Nucleation of superconductivity in a film in a reversing magnetic field

The linearized Ginzburg–Landau operator H = −∂²/∂x² + (−i∂/∂y − A(x))² + V(x) acts in the continuum strip, with ψ = 0 at x = 0 and ∂ψ/∂x = −½ψ at x = 2.5. The field B = A′ is 1 for 0 < x < 1, 0 for 1 < x < 2 and −1 for 2 < x < 2.5, and A(0) = 0. V is −0.5 for 0 < x < 1, and otherwise 0. Enclose E, the bottom of the spectrum.

Bounds are rounded outwards (lower ones down, upper ones up), and the least values of G and the parabolas' minima are rounded down. Gaps come from the printed numbers.

Here A = x, 1 and −x + 3 in turn. For ψ = e^(iky)f(x), the potential for f is (A − k)² + V, with lowest level E(k).

From above, take f = 4x − x² on 0 < x < 2.5.
x | ∫f² | ∫f′² | ∫Af² | ∫A²f²
0 to 1 | 53/15 | 28/3 | 77/30 | 211/105
1 to 2 | 203/15 | 4/3 | 203/15 | 203/15
2 to 2.5 | 3683/480 | 1/6 | 3709/640 | 20319/4480
The best k is ⟨A⟩ ≈ 0.8850316, with energy 0.437895 + 0.811588 − 0.783281 + 0.212800 (the last from V and the boundary), so E ≤ 0.680.

At k = 0.9, for any continuous F, expanding ∫(f′ + Ff)² ≥ 0 bounds E(k) by the least of G = F′ − F² + (A − 0.9)² + V.
x | F | G | least
0 to 0.25 | −2 + 3.96x | 0.27 + 14.04x − 14.6816x² | 0.270
0.25 to 0.5 | −1.35 + 1.36x | −0.1525 + 1.872x − 0.8496x² | 0.262
0.5 to 0.75 | −1.21 + 1.08x | −0.0741 + 0.8136x − 0.1664x² | 0.291
0.75 to 1 | −1.09 + 0.92x | 0.0419 + 0.2056x + 0.1536x² | 0.282
1 to 1.25 | −0.45 + 0.28x | 0.0875 + 0.252x − 0.0784x² | 0.261
1.25 to 1.5 | −0.45 + 0.28x | 0.0875 + 0.252x − 0.0784x² | 0.280
1.5 to 1.75 | −0.45 + 0.28x | 0.0875 + 0.252x − 0.0784x² | 0.288
1.75 to 2 | −0.45 + 0.28x | 0.0875 + 0.252x − 0.0784x² | 0.277
2 to 2.25 | −0.53 + 0.32x | 4.4491 − 3.8608x + 0.8976x² | 0.297
2.25 to 2.5 | −0.44 + 0.28x | 4.4964 − 3.9536x + 0.9216x² | 0.266
The boundary term has the right sign, as F(2.5) = 0.26 ≤ 0.5, so E(0.9) ≥ 0.261, against an uncertified estimate of 0.663.

A ranges from 0 to 1, and beyond those k the potential only rises. In between, E(k) − k² is a minimum of functions linear in k, so it's concave and lies above its chords. Fine step potentials bound E(k) at each node:
k | E(k) ≥ | parabola below E back to the last node (rounded) | its minimum
0 | 1.452 | – | –
1 | 0.674 | k² − 1.7780k + 1.4520 | 0.661 at 0.89
The weakest stretch, 0 to 1, gives E ≥ 0.661.

Finite elements at k = 0.893 give E ≤ 0.663225. Adding nodes where the bound is weakest, with each E(k) bounded to five places:
nodes | weakest k | lower | gap/max abs(B) | seconds
2 | 0.89 | 0.6622 | 0.0010 | 0.04
4 | 0.89 | 0.663207 | 1.8e-5 | 0.07
With 4 nodes, the parabolas stay above the unrounded upper bound outside [0.8, 1], so any minimizing k lies there.

At k = 0.893, ⟨x⟩ ≈ 1.60, ⟨(A − k)²⟩ ≈ 0.0270 and E″ ≈ 2.0, and the regions hold 0.1577, 0.5691 and 0.2732 of the state (uncertified).